Glauber dynamics of the Ising model with mixed couplings in a field on the square bilayer

Every site of the square bilayer (each site has 4 in-plane bonds and 1 interlayer bond) has a spin + or −. A configuration's weight has a factor 3/5 per in-plane bond with equal spins, 5/4 per interlayer bond with equal spins and 3 per +. At rate 1 each site is redrawn given the rest. Bound the generator's least nonzero decay rate Δ, for all large periodic systems whose sides are multiples of 6 cells.

All bounds and ranges are rounded outwards (lower limits down, upper ones up). The percentage width comes from the printed bounds.

Dobrushin's bound. A one-site difference between two coupled copies heals at rate 1. It spreads to a neighbour no faster than its influence, the total variation by which it changes that neighbour's law. So Δ ≥ 1 − Σ influence. Throughout, outside neighbours are treated as independent, even if shared or adjacent, which only adds cases. A site's law, as one neighbour (the partner) changes, with one row for each value of its odds:
other neighbours | odds +:− without the partner | P(+) if the partner is +, − | influence (decimals rounded up)
in-plane bond:
in-plane +++, interlayer + | 81:100 | 243/743, 27/47 | 0.2475
in-plane +++, interlayer − | 324:625 | 972/4097, 108/233 | 0.2263
in-plane ++−, interlayer + | 9:4 | 27/47, 15/19 | 192/893
in-plane ++−, interlayer − | 36:25 | 108/233, 12/17 | 960/3961
in-plane +−−, interlayer + | 25:4 | 15/19, 125/137 | 320/2603
in-plane +−−, interlayer − | 4:1 | 12/17, 20/23 | 64/391
in-plane −−−, interlayer + | 625:36 | 125/137, 3125/3233 | 0.0542
in-plane −−−, interlayer − | 100:9 | 20/23, 500/527 | 960/12121
interlayer bond:
in-plane ++++ | 243:625 | 243/743, 972/4097 | 0.0899
in-plane +++− | 27:25 | 27/47, 108/233 | 0.1110
in-plane ++−− | 3:1 | 15/19, 12/17 | 27/323
in-plane +−−− | 25:3 | 125/137, 20/23 | 135/3151
in-plane −−−− | 625:27 | 3125/3233, 500/527 | 0.0179
With the largest influences rounded up, 1 − (4·0.2475 + 1·0.111) is about −0.10, so it fails.

Pairs. Minus the generator is a sum H of projectors hₓ = 1 − (conditional average over site x), which commute unless adjacent, so H² ≥ H + Σ{h,h′} over bonds. Also {h,h′} ≥ −c(h + h′), with c the two sites' maximal correlation given the rest. The largest distinct values:
bond | their odds without each other | joint weights | c²
in-plane | 81:100, 81:100 | [[6561,13500], [13500,10000]] | 0.06121
interlayer | 27:25, 27:25 | [[729,540], [540,625]] | 164025²/(1269·1165·1269·1165) = 0.0123
So the largest c on each bond equals the largest influence, and this gains nothing on Dobrushin.

The coefficient of h may depend on the other sites, which h leaves alone. An exact check shows {h,h′} + ah + a′h′ ≥ 0 with these a, listed by the site's odds without its partner, for partner +, −:
in-plane bond: 81:100 → 0.207, 0.28; 324:625 → 0.216, 0.231; 625:36 → 0.049, 0.215; 100:9 → 0.07, 0.238; 9:4 → 0.177, 0.32; 36:25 → 0.208, 0.298; 25:4 → 0.106, 0.283; 4:1 → 0.143, 0.281
interlayer bond: 243:625 → 0.117, 0.079; 625:27 → 0.085, −0.007; 27:25 → 0.133, 0.089; 3:1 → 0.092, 0.063; 25:3 → 0.045, 0.031
Over its bonds, a site's a add up, for example, to 4·0.207 + 0.117 = 0.945 amid in-plane ++++, interlayer +; 0.28 + 3·0.177 + 0.133 = 0.944 amid in-plane +++−, interlayer +; 2·0.32 + 2·0.106 + 0.092 = 0.944 amid in-plane ++−−, interlayer +; 4·0.216 + 0.079 = 0.943 amid in-plane ++++, interlayer −; 0.231 + 3·0.208 + 0.089 = 0.944 amid in-plane +++−, interlayer −; 2·0.298 + 2·0.143 + 0.063 = 0.945 amid in-plane ++−−, interlayer −; 0.07 + 3·0.281 + 0.031 = 0.944 amid in-plane +−−−, interlayer −. The largest possible sum is 0.945, so Δ ≥ 0.055.

Clusters. A semidefinite program shares the products in H² among the bonds and the connected sets of k sites, so that each set's Σb{h,h′} + Σah is ≥ 0 for every boundary. Then Δ ≥ 1 − Σa, summed over the sets that contain a site.
k | shapes | boundary cases | Δ ≥ (each a constant) | Δ ≥ (each a depends on the neighbours) | unknowns in the latter | seconds
2 | 2 | 51 | fails (≈ −0.10) | 0.0584 | 26 | 0.05
3 | 2 | 427 | fails (≈ −0.070) | 0.0811 | 107 | 1
4 | 7 | 4042 | fails (≈ −0.029) | 0.0955 | 299 | 70
Without the positive products of non-neighbours, k = 4 gives 0.0827.

Upper bound. Δ ≤ ⟨H²⟩/⟨H⟩ for any test function. Take Σεₓuₓ, with u = 1, −1 on +, − and ε changing sign across in-plane bonds only. With dₓ = hₓuₓ, the ratio is 1 + 2Σ_bonds Re(ε*ε′)⟨dd′⟩/Σ_sites |ε|²⟨d²⟩. Each average lies between its extremes over all boundary conditions of a surrounding patch:
patch | ⟨d²⟩ | ⟨dd′⟩ in-plane | ⟨dd′⟩ interlayer | Δ ≤
10 sites (0.04 s) | 0.428 to 0.881 | 0.08 to 0.204 | −0.0893 to −0.0241 | 0.610
14 sites (0.08 s) | 0.479 to 0.859 | 0.088 to 0.199 | −0.0855 to −0.027 | 0.559
20 sites (1 s) | 0.501 to 0.837 | 0.1 to 0.187 | −0.0796 to −0.0308 | 0.486
Per cell, the last is 1 + (−8·0.1 − 2·0.0308)/(2·0.837). So 0.0955 ≤ Δ ≤ 0.486, a width of 80% of the upper bound.